A ground-state bootstrap for a spin-½ chain with XIZ, ZIX, XZ and ZX terms

Each site n ∈ ℤ has a spin ½, with Pauli matrices Xₙ, Yₙ, Zₙ, and

H = Σₙ [−XₙZₙ₊₂ − ZₙXₙ₊₂ − 0.5 (XₙZₙ₊₁ + ZₙXₙ₊₁)].

Without a trial state, bound ⟨XₙZₙ₊₁⟩ and the energy per site, e, in every translation-invariant ground state.

Bounds are rounded outwards (lower ones down, upper ones up). Widths and percentages come from the printed bounds.

A ground state is stationary and no local operator A can lower its energy, so ⟨[H, A]⟩ = 0 and ⟨A†[H, A]⟩ ≥ 0. Here

[H, Xₙ] = 2i(−0.5Xₙ₋₁Yₙ − 0.5YₙXₙ₊₁ − Xₙ₋₂Yₙ − YₙXₙ₊₂),
[H, Yₙ] = 2i(0.5Xₙ₋₁Xₙ − 0.5Zₙ₋₁Zₙ + 0.5XₙXₙ₊₁ − 0.5ZₙZₙ₊₁ + Xₙ₋₂Xₙ − Zₙ₋₂Zₙ + XₙXₙ₊₂ − ZₙZₙ₊₂),
[H, Zₙ] = 2i(0.5Zₙ₋₁Yₙ + 0.5YₙZₙ₊₁ + Zₙ₋₂Yₙ + YₙZₙ₊₂).

A semidefinite program over locally translation-invariant density matrices on four spins gives only ⟨XₙZₙ₊₁⟩ ≥ −0.708. Each line adds one equation, or the real part of one inequality, rescaled and with its strings translated to the origin. It was picked for its gain and brevity, from up to 12 violated ones tried at that step. Its value at the previous optimum and the program's new bound follow. Any last steps that gained almost nothing are left out.
- A = 2Y₁ + 2Y₂ + iZ₁Z₂: ⟨13X₁Z₂ − 4Y₁Y₂ + 13Z₁X₂ − 8Z₁Z₂ + 18X₁Z₃ + 18Z₁X₃ − 4Z₁Z₃ − 8Z₁Z₄⟩ ≥ 4 (was −9.19), and still ⟨XₙZₙ₊₁⟩ ≥ −0.708.
- A = Y₁ − Y₂ − 2iX₁Z₂: ⟨5X₁Z₂ − 7Z₁X₂ + 8X₁Z₃ + 12Z₁X₃ − 8X₁Z₄⟩ ≥ 0 (was −14.14), and now ⟨XₙZₙ₊₁⟩ ≥ −0.671.
- A = X₁ − 2iX₁Y₂ + 2iY₁Z₂: ⟨20X₁X₂ + 25X₁Z₂ + 8Y₁Y₂ + Z₁X₂ + 16Z₁Z₂ + 16X₁X₃ + 46X₁Z₃ + 50Z₁X₃ + 16X₁X₄ − 8X₁Z₄ + 16Z₁Z₄⟩ ≥ 0 (was −19.92), and now ⟨XₙZₙ₊₁⟩ ≥ −0.653.
- A = X₁ − 2X₂ + iZ₁Y₂: ⟨4X₁Z₂ + 2Z₁X₂ + 4X₁Z₃ + 5Z₁X₃ + 2Z₁X₄⟩ ≥ 0 (was −1.16), and now ⟨XₙZₙ₊₁⟩ ≥ −0.650.

Starting afresh from ⟨XₙZₙ₊₁⟩ ≤ 0.708:
- A = Y₁ − Y₂ + 2iZ₁X₂: ⟨7X₁Z₂ − 5Z₁X₂ − 12X₁Z₃ − 8Z₁X₃ + 8Z₁X₄⟩ ≤ 0 (was 4.95), and still ⟨XₙZₙ₊₁⟩ ≤ 0.708.
- A = 2X₁ + Z₂ + 2iY₁X₂: ⟨16X₁X₂ − 5X₁Z₂ − 4Y₁Y₂ − 17Z₁X₂ + 8X₁X₃ − 34X₁Z₃ − 34Z₁X₃ + 16X₁X₄⟩ ≤ −8 (was −3.73), and now ⟨XₙZₙ₊₁⟩ ≤ 0.707.
- A = 2Z₂ + iY₁Z₂ − 2iZ₁Y₂: ⟨3X₁Z₂ + 9Z₁X₂ − 12Z₁Z₂ − 8X₁X₃ + 34X₁Z₃ + 34Z₁X₃ − 8X₁Z₄ − 8Z₁X₄ − 16Z₁Z₄⟩ ≥ 8 (was 5.30), and now ⟨XₙZₙ₊₁⟩ ≤ 0.704.

Starting afresh from e ≤ 2.122:
- A = X₁ + 3iY₁X₂: ⟨6X₁X₂ − 5X₁Z₂ − 14Z₁X₂ + 3X₁X₃ − 28X₁Z₃ − 28Z₁X₃ + 6X₁X₄⟩ ≤ −3 (was 60.11), and now e ≤ 0.251.
- A = 2Y₁ + 2Y₂ + iZ₁Z₂: ⟨13X₁Z₂ − 4Y₁Y₂ + 13Z₁X₂ − 8Z₁Z₂ + 18X₁Z₃ + 18Z₁X₃ − 4Z₁Z₃ − 8Z₁Z₄⟩ ≥ 4 (was −13.71), and now e ≤ 0.191.
- A = 2X₁Z₂ + Y₁Y₂ + Z₁X₂: ⟨6X₁X₂ + 5X₁Z₂ + 2Z₁X₂ + 6Z₁Z₂ + 3X₁X₃ + 14X₁Z₃ + 14Z₁X₃ + 3Z₁Z₃ + 6X₁X₄ + 6Z₁Z₄⟩ ≥ 0 (was −13.16), and now e ≤ −0.013.

The state may be averaged over complex conjugation and over the Pauli strings that commute with H, which settles many equations. With the remaining ones that fit the window (for single strings A within it), and the inequalities of all A on k adjacent spins, the bounds are as follows. Widths are those of e, relative to the estimate |e| ≈ 1.6426 from the trial state below.

spins | k | equations | ⟨XₙZₙ₊₁⟩ | e | width / |e| | time
3 | 1 | 1 | −0.684 to 0.708 | −2.122 to 0.001 | 129% | 0.06 s
4 | 2 | 1 | −0.631 to 0.686 | −2.122 to −0.177 | 118% | 0.06 s
5 | 3 | 14 | −0.292 to 0.565 | −1.690 to −0.630 | 65% | 0.5 s
6 | 3 | 42 | −0.207 to 0.539 | −1.6737 to −0.641 | 63% | 7 s

A matrix-product state of bond dimension 32 has ⟨XₙZₙ₊₁⟩ = 0.4618 and proves e ≤ −1.6426. On six spins:

conditions | ⟨XₙZₙ₊₁⟩
equations only | −0.667 to 0.667
equations, k = 1 | −0.584 to 0.667
equations, k = 2 | −0.492 to 0.598
equations, k = 3 | −0.207 to 0.539
e ≤ −1.6426 only | 0.297 to 0.513
equations, k = 3, e ≤ −1.6426 | 0.357 to 0.493

The interval from commutators, of width 0.746, is 3.5 times wider than the one from the trial energy, of width 0.216. On six spins positivity alone gives e ≥ −1.6771, and commutators raise that to −1.6737, closing about 10% of its gap to −1.6426. Without a trial state, the best bounds are −0.207 ≤ ⟨XₙZₙ₊₁⟩ ≤ 0.539 and −1.6737 ≤ e ≤ −0.641. They come from the first table's row for six spins. The programs' certificates are not printed.